Boundary terms in a cluster bound for the t–J model on the kagome strip at n = 3/10

Spin-½ electrons move on an infinite one-dimensional lattice with sites A, B, C, D and E in each cell, and the operators c are projected so that no site is doubly occupied. Each cell's bonds, with the far end's cell offset in brackets, are of three types:
  α (spokes): A–B, A–C, A–D, A–E, with t = 1, J = 0.4
  β (edges): B–D, C–E, with t = 0.5, J = 0.1
  γ (edges): D–B(1), E–C(1), with t = 0.5, J = 0.1
Coordination numbers are 4 for A, and 3 for B, C, D and E.

  H = Σ_bonds [−t T_ij + J(S_i·S_j − (1/4) n_i n_j)],

with T_ij = Σ_σ (c†_iσ c_jσ + h.c.), n_i = n_i↑ + n_i↓ and S_i the spin at i. There are n = 3/10 electrons per site, or 3/2 per cell, and e is the ground-state energy per site.

Take the cluster A0 B0 D0 E0 B1, with sites numbered 1 to 5 in that order. Sites are named by position, so B1 is site B of cell 1. Which equalities between the means of equivalent operators raise its lower bound on e most, starting from equal weights?

Bounds are rounded outwards (lower ones down, upper ones up). Gaps and percentages come from the printed numbers.

Averaging a ground state over the lattice's symmetries keeps its energy and gives equivalent terms equal means. The equivalent sites are B ~ C ~ D ~ E. So if a cluster operator h has the same total coefficient, for each type of term, as one cell of H − μ Σ n_i, then 5e − 1.5μ = ⟨h⟩, which is at least the lowest level λ of h over all sectors of particle number and Sᶻ. Each bound has its own best μ, and a cluster's means refer to a mixture of the lowest states of h with the right density. The cluster has the bonds α 12 13 14, β 23, γ 35. Equal weights give
  h = −(4/3)(T_12 + T_13 + T_14) − (T_23 + T_35) + (8/15)(S_1·S_2 + S_1·S_3 + S_1·S_4) − (2/15)(n_1 n_2 + n_1 n_3 + n_1 n_4) + 0.2(S_2·S_3 + S_3·S_5) − 0.05(n_2 n_3 + n_3 n_5) − μ[(n_1 + n_2 + n_3 + n_4 + n_5)],
and e ≥ −0.6856 at μ ≈ −1.23. The largest sector has 30 states. Some of the means that should agree are (uncertified)
  T_12 0.610, T_13 0.604, T_14 0.523;
  S_1·S_2 −0.055, S_1·S_3 −0.084, S_1·S_4 −0.024;
  n_1 n_2 0.074, n_1 n_3 0.111, n_1 n_4 0.031;
  n_2 0.324, n_3 0.393, n_4 0.201, n_5 0.127.

Upper bounds come from trial states. Uncorrelated sites, filled at random, have energy −0.009. A Fermi sea with one fixed spin direction on each site (a net spin of 0.15 per site) gives e ≤ −0.5497. Matrix-product states of bond dimension 16, 40 and 100 give e ≤ −0.5894, −0.5908 and −0.5912. A gap is the distance from a lower bound to −0.5912, relative to the energy −0.009 + 0.5912 = 0.5822 gained over the uncorrelated sites.

If operators F and G are equivalent in the lattice, a multiple of F − G may be added to h, and the best one forces ⟨F⟩ = ⟨G⟩. For the five types of operator whose means disagree most, among simple ones on up to three orbitals, imposing just the most violated relation gives
  n_3 − n_5, with mean 0.266: e ≥ −0.6654;
  T_12 − T_14, with mean 0.087: e ≥ −0.6841;
  n_1 n_3 − n_1 n_4, with mean 0.080: e ≥ −0.6786;
  n_3 T_14 − n_4 T_13, with mean 0.080: e ≥ −0.6786;
  S_1·S_4 − S_1·S_3, with mean 0.060: e ≥ −0.6786.
Each step below makes such trials and keeps the best, reoptimizing all coefficients. An arrow is a translation, and ~ another symmetry.
step | F | G | their sites | ⟨F⟩, ⟨G⟩ before | both after | lower bound | its rise as a share of the starting gap
1 | n_3 | n_5 | D0 ~ B1 | 0.393, 0.127 | 0.287 | −0.6654 | 21%
2 | n_2 | n_4 | B0 ~ E0 | 0.301, 0.173 | 0.242 | −0.6608 | 4.9%
3 | n_3 T_14 | n_4 T_13 | D0 A0 E0 ~ E0 A0 D0 | 0.117, 0.081 | 0.104 | −0.6588 | 2.1%
4 | T_12 | T_14 | A0 B0 ~ A0 E0 | 0.599, 0.556 | 0.580 | −0.6577 | 1.2%
5 | n_1 n_2 | n_1 n_4 | A0 B0 ~ A0 E0 | 0.051, 0.046 | 0.049 | −0.6557 | 2.1%
6 | T_14 | T_13 | A0 E0 ~ A0 D0 | 0.581, 0.575 | 0.579 | −0.6557 | 0%

At step 5 the largest mismatch, 0.005 between n_4 and n_5, would have gained almost nothing, against 0.0020 for the one kept. Step 3 brings in operators that h did not contain. Rounded to three decimals, the final certificate, at μ = −1.279, adds to h
  0.687(n_3 − n_5) − 2.109(n_2 − n_4) + 0.96(n_3 T_14 − n_4 T_13) + 1.702(T_12 − T_14) + 3.662(n_1 n_2 − n_1 n_4) + 0.023(T_14 − T_13).
With 0, 1, 2, … electrons the lowest levels are about 0.00, −1.360, −1.360, −0.56, 1.00, 5.16. The proved minimum gives e ≥ [−1.3599 − 1.279 × 1.5]/5 ≥ −0.6557.

Optimizing the weights of H's terms imposes 9 relations and gives −0.6557. Whole families, with S_ij = ½ c†_i σ c_j + h.c. (σ being the Pauli matrices), add next to nothing to that. The trials were of n_k T_ij, S_k·S_ij and n_k S_i·S_j, alone and in combination.

The gap 0.0645 of the best bound splits among the terms of H by the difference of their uncertified means:
term | coefficient per site | mean in the bound | in the best trial state | part of the gap
T_ij on α bonds | −0.8 | 0.5804 | 0.5385 | 0.0335
S_i·S_j on α bonds | 0.32 | −0.0360 | −0.0443 | −0.0027
n_i n_j on α bonds | −0.08 | 0.0480 | 0.0635 | −0.0012
T_ij on γ bonds | −0.2 | 0.4229 | 0.2561 | 0.0334
Five smaller terms, not listed, make up 0.0014. These approximate parts add up to 0.0644.

Result: −0.6557 ≤ e ≤ −0.5912, a gap of 11%. The lower bound comes from step 6, as worked above. The best mean-field energy found, −0.5497, is too high by 0.0415 to 0.1060.